The ground-state spin of Fe₁₀ as a 10-site fragment of the face-centred cubic lattice

All 10 sites are Fe³⁺ (s = 5/2). H = Σ J Sᵢ·Sⱼ over 17 bonds (model values, cm⁻¹):
J = 40 on 1–2, 1–3, 2–4, 3–4, 7–8, 7–9, 8–10, 9–10
J = 20 on 1–5, 2–5, 3–5, 4–5, 5–6, 6–7, 6–8, 6–9, 6–10
Without diagonalizing, which total spin from 0 to 25 has the least energy E(S)? M is the total Sᶻ.

Bounds are rounded outwards (lower ones down, upper ones up). Differences and the percentage come from the printed bounds.

Lieb–Mattis fails on the loop 1–2–5–1, with its 3 antiferromagnetic bonds. A best collinear state turns 2, 3, 5, 8, 9 down and frustrates 2–5, 3–5, 6–7, 6–10, for an energy −3125 + 2×500 = −2125 and |M| = 0.

S(A) sums the spins on the sites A, and a ⊗ b → c gives the sizes of two spins and of their sum. In a coupled state Sᵢ acts as gᵢS(A) (projection theorem), with g = 1 at first. Joining A to B adds the energy K times the product S(A)·S(B), where K = Σ J gᵢgⱼ over the bonds between them:
  Align S(1,4) to 5: g = 1/2.
  Align S(2,3) to 5: g = 1/2.
  Align S(7,10) to 5: g = 1/2.
  Align S(8,9) to 5: g = 1/2.
  S(1,4) with S(2,3), 5 ⊗ 5 → 1: product (2 − 30 − 30)/2 = −29, K = 4×40×(1/2)×(1/2) = 40, energy −1160; g scales by 1/2 and 1/2.
  S(1,2,3,4) with S₆, 1 ⊗ 5/2 → 7/2: product (15.75 − 2 − 8.75)/2 = 2.5, K = 0, energy 0; g scales by (2 + 2.5)/15.75 = 2/7 and 5/7.
  S(7,10) with S(8,9), 5 ⊗ 5 → 1: product (2 − 30 − 30)/2 = −29, K = 4×40×(1/2)×(1/2) = 40, energy −1160; g scales by 1/2 and 1/2.
  S(1,2,3,4,6) with S(7,8,9,10), 7/2 ⊗ 1 → 5/2: product (8.75 − 15.75 − 2)/2 = −4.5, K = 4×20×(1/4)×(5/7) = 100/7, energy −450/7; g scales by (15.75 − 4.5)/8.75 = 9/7 and −2/7.
  S(1,2,3,4,6…10) with S₅, 5/2 ⊗ 5/2 → 0: product (0 − 8.75 − 8.75)/2 = −8.75, K = 4×20×(9/98) + 20×(45/49) = 180/7, energy −225.
So min E ≤ −2×1160 − 450/7 − 225 = −18265/7, with S = 0. A matrix-product state certifies E(0) ≤ −2611.6. Any sector with a lower bound above that is out.

Split H − 140M into solvable pieces and their symmetry images, whose minima add up to a lower bound. M′ is a piece's own M:
  20 S₅·S₆ − 40M′ is least at 5/2 ⊗ 5/2 → 1: 20×(−7.75) − 40×1 = −195
  5 S(1,2,5)² − 25M′ is least at spin 3/2: 5×3.75 − 25×(3/2) = −18.75 [8 images]
  30 S(1,4)·S(2,3) − 90M′ is least at 5 ⊗ 5 → 2: 30×(−27) − 90×2 = −990; likewise S(7,10)·S(8,9)
Bonds in several pieces get their full J: 30 + 10 = 40 on 1–2; 2×10 = 20 on 1–5 (and bonds equivalent by symmetry). The pieces' fields total 90 + 2×25 = 140 on 1, 2, 3, 4, 7, 8, 9, 10; 40 + 4×25 = 140 on 5, 6. Subtract the squares' s(s+1) terms, 1050. The sum is −195 − 8×18.75 − 2×990 − 1050 = −3375, so at M = S, E(S) ≥ −3375 + 140S. That reaches −2611.6 at S ≈ 5.45, and excludes S ≥ 6.

A moment bound minimizes ⟨H⟩ requiring only ⟨O†O⟩ ≥ 0 for spin polynomials O of a given degree (at degree 3, scalars and vectors on connected sites), and that S² acts as S(S+1) in the moments used. Optimality adds two facts about a sector's lowest state: ⟨[H, Sᵢ·Sⱼ×Sₖ]⟩ = 0, and ⟨[O, [H, O]]⟩ ≥ 0 for O = Σ c Sᵢ·Sⱼ. Certified bounds on E(S) (costs are for S = 0), with a dash where one wasn't run:
S | multiplets | degree 1 (6 moments, <0.1 s) ≥ | degree 2 (61, <0.1 s) ≥ | + optimality (61, 0.1 s) ≥ | + degree 3 (208, 0.8 s) ≥ | trial ≤
0 | 70,146 | −3062.6 | −2612.7 | −2612.6 | −2611.9 | −2611.6
1 | 204,050 | −3046.6 | −2595.9 | −2595.4 | −2594.4 | −2594.2
2 | 319,725 | −3014.6 | −2562.2 | – | – | –
3 | 407,925 | −2966.6 | −2511.5 | – | – | –
4 | 463,155 | −2902.6 | −2443.7 | – | – | –
5 | 484,155 | −2822.6 | −2358.6 | – | – | –
The spins not listed are already excluded.

Degree 1 removes none; degree 2 removes S = 1 to 5. E(0) is enclosed to 0.3 cm⁻¹ (0.011% of 2611.6). So the ground state has S = 0, as the collinear state suggests. The lowest level of another spin lies between −2594.4 + 2611.6 = 17.2 and −2594.2 + 2611.9 = 17.7 cm⁻¹ higher.

Uncertified, symmetrized ⟨Sᵢ·Sⱼ⟩ at S = 0 in the last relaxation (trial state in brackets), for one bond of each symmetry class: −7.27 (−7.25) on 1–2, −0.80 (−0.85) on 1–5, −7.84 (−7.78) on 5–6.